Linear H₄³⁺ along a magnetic field of 4.7e9 T

Nuclei of charges 1, 1, 1 and 1 are fixed on the z axis at −0.075, −0.025, 0.025 and 0.075, at distances r₁, r₂, r₃ and r₄ from the electron. In atomic units the nonrelativistic electron has H = ½(p + A)² − 10000 − 1/r₁ − 1/r₂ − 1/r₃ − 1/r₄, with A = 10000(−y, x, 0), so B = 20000, and the lowest Landau level is at 0. In the 3D continuum, enclose E, the lowest level with L_z = 0.

Bounds, including those on constants and percentages, are rounded outwards (lower ones down, upper ones up), as are the least and greatest depths. Gaps and percentages come from the printed numbers.

A share 0.04 of p²/2 holds the united charge's level n = 1 at −8/0.04, and lowers the Landau level by 10000(1 − √0.96) ≈ 202.04, so E ≥ −403.

The Landau level n costs 20000n. Let Vₙ(z) be the attraction's element between levels 0 and n. A unit charge at the origin has V₀ = 100·g, with ζ = 100·|z| and g = √π exp(ζ²) erfc ζ. That peaks at √(10000π) ≤ 178, where (Vₙ/V₀)² = 1/4, 9/64 and 25/256 for n = 1, 2, 3, and falls as 1/|z| − 0.00005/|z|³. On n ≥ 1, a computed matrix norm gives 1/r ≤ 1.61n√B, so the attraction uses at most 4·1.61/√20000 ≤ 0.046 of those levels' cost. Completing the square on them puts E between the lowest levels of the 1D wells V₀ (of all the nuclei) and
  W = V₀ + Y/0.954,  Y = Σ Vₙχₙ over all n ≥ 1.
Freezing z gives χₙ = Vₙ/(20000n), and Schur's test allows the smoothed χₙ = (20000n + ½p_z²)⁻¹Vₙ. The table's Y is summed from unrounded Vₙ.
z | axial attraction | V₀ | V₁ | V₂ | frozen Y | smoothed Y
0 | 107 | 101 | 4.65 | 0.66 | 0.0011 | 0.0016
0.025 | ∞ | 226 | 89.4 | 67 | 0.70 | 0.36
0.05 | 101 | 95.9 | 4.56 | 0.66 | 0.0010 | 0.0016
0.075 | ∞ | 213 | 89.0 | 66 | 0.70 | 0.35
0.0775 | 435 | 172 | 52.2 | 32 | 0.18 | 0.15
0.08 | 234 | 143 | 32.2 | 17 | 0.061 | 0.065
0.085 | 132 | 108 | 13.9 | 5.0 | 0.010 | 0.015
0.095 | 78.5 | 73.6 | 3.88 | 0.73 | 7.7e-4 | 0.0012
0.125 | 41.7 | 41.2 | 0.427 | 0.019 | 9.1e-6 | 1.0e-5
0.275 | 15.2 | 15.2 | 0.0124 | 3.5e-5 | 7.7e-9 | 7.7e-9

The nodes of u″ = −q²u, q² = 2(depth + ε), count the levels below ε. Take ε = −114.3 with the frozen W's greatest depth in each step, and ε = −69.6 with V₀'s least. Start from u′(0) = 0, by symmetry, and carry q and u′/u unrounded.
z | greatest | q | final u′/u | least | q | final u′/u
0 to 0.015 | 128 | 5.23 | −0.412 | 101 | 7.92 | −0.946
0.015 to 0.022 | 181 | 11.5 | −1.35 | 127 | 10.7 | −1.76
0.022 to 0.027 | 228 | 15.1 | −2.51 | 179 | 14.8 | −2.88
0.027 to 0.033 | 193 | 12.5 | −3.51 | 135 | 11.4 | −3.74
0.033 to 0.05 | 137 | 6.74 | −4.55 | 95.9 | 7.25 | −4.95
0.05 to 0.066 | 123 | 4.17 | −5.21 | 95.7 | 7.22 | −6.29
0.066 to 0.074 | 197 | 12.9 | −6.83 | 122 | 10.2 | −7.51
0.074 to 0.08 | 215 | 14.2 | −8.38 | 142 | 12.0 | −8.77
0.08 to 0.09 | 144 | 7.71 | −9.80 | 86.8 | 5.87 | −10.0
0.09 to 0.12 | 87.1 | 7.38i | −11.5 | 44.1 | 7.14i | −12.1
Beyond 0.12 the depths 44.2 and 0 add a node if u′/u < −11.8 and −11.8. With 0 and 1 nodes in z > 0, −114.3 ≤ E ≤ −69.6.

With fine steps, and χ₁ to χ_N smoothed and used in the trial f(z)(|0⟩ + Σχₙ|n⟩):
N | lower | upper | gap/binding | seconds
0 | −88.497 | −88.442 | 0.062% | 0.8
1 | −88.489 | −88.468 | 0.024% | 0.8
3 | −88.487 | −88.474 | 0.015% | 0.9
10 | −88.4858 | −88.4772 | 0.0097% | 0.8
40 | −88.4856 | −88.4777 | 0.0089% | 0.8
Relative gaps use the electron's binding energy at the best upper bound, 88.4777, or about 2410 eV. The adiabatic approximation, which keeps V₀ alone, has its level between −88.4478 and −88.4426. So the fine steps account for a gap of at most 0.0059%, and that approximation misses between 0.033% and 0.049% of the binding. The binding energy is overstated 4.6 times by the shared kinetic energy.

The adiabatic state has ⟨V₀⟩ ≈ 109 and √⟨z²⟩ ≈ 0.0792 (uncertified), and rms distance from the axis √(2/20000) ≈ 0.0100.

At spacing R the nuclei repel with (13/3)/R:
R | E from | to | total from | to
0.0125 | −122.470 | −122.453 | 224.196 | 224.214
0.025 | −109.637 | −109.625 | 63.696 | 63.709
0.0375 | −98.083 | −98.073 | 17.472 | 17.483
0.05 | −88.486 | −88.477 | −1.820 | −1.810
0.075 | −74.041 | −74.033 | −16.264 | −16.255
0.1 | −63.886 | −63.880 | −20.553 | −20.546
0.2 | −42.567 | −42.563 | −20.901 | −20.896
These points don't bracket a minimum. A lone H with L_z = 0 has its lowest level between −16.708 and −16.705, so at R = 0.2 the ion lies at least 4.18 below that and distant bare nuclei. The loss of a single nucleus isn't tested.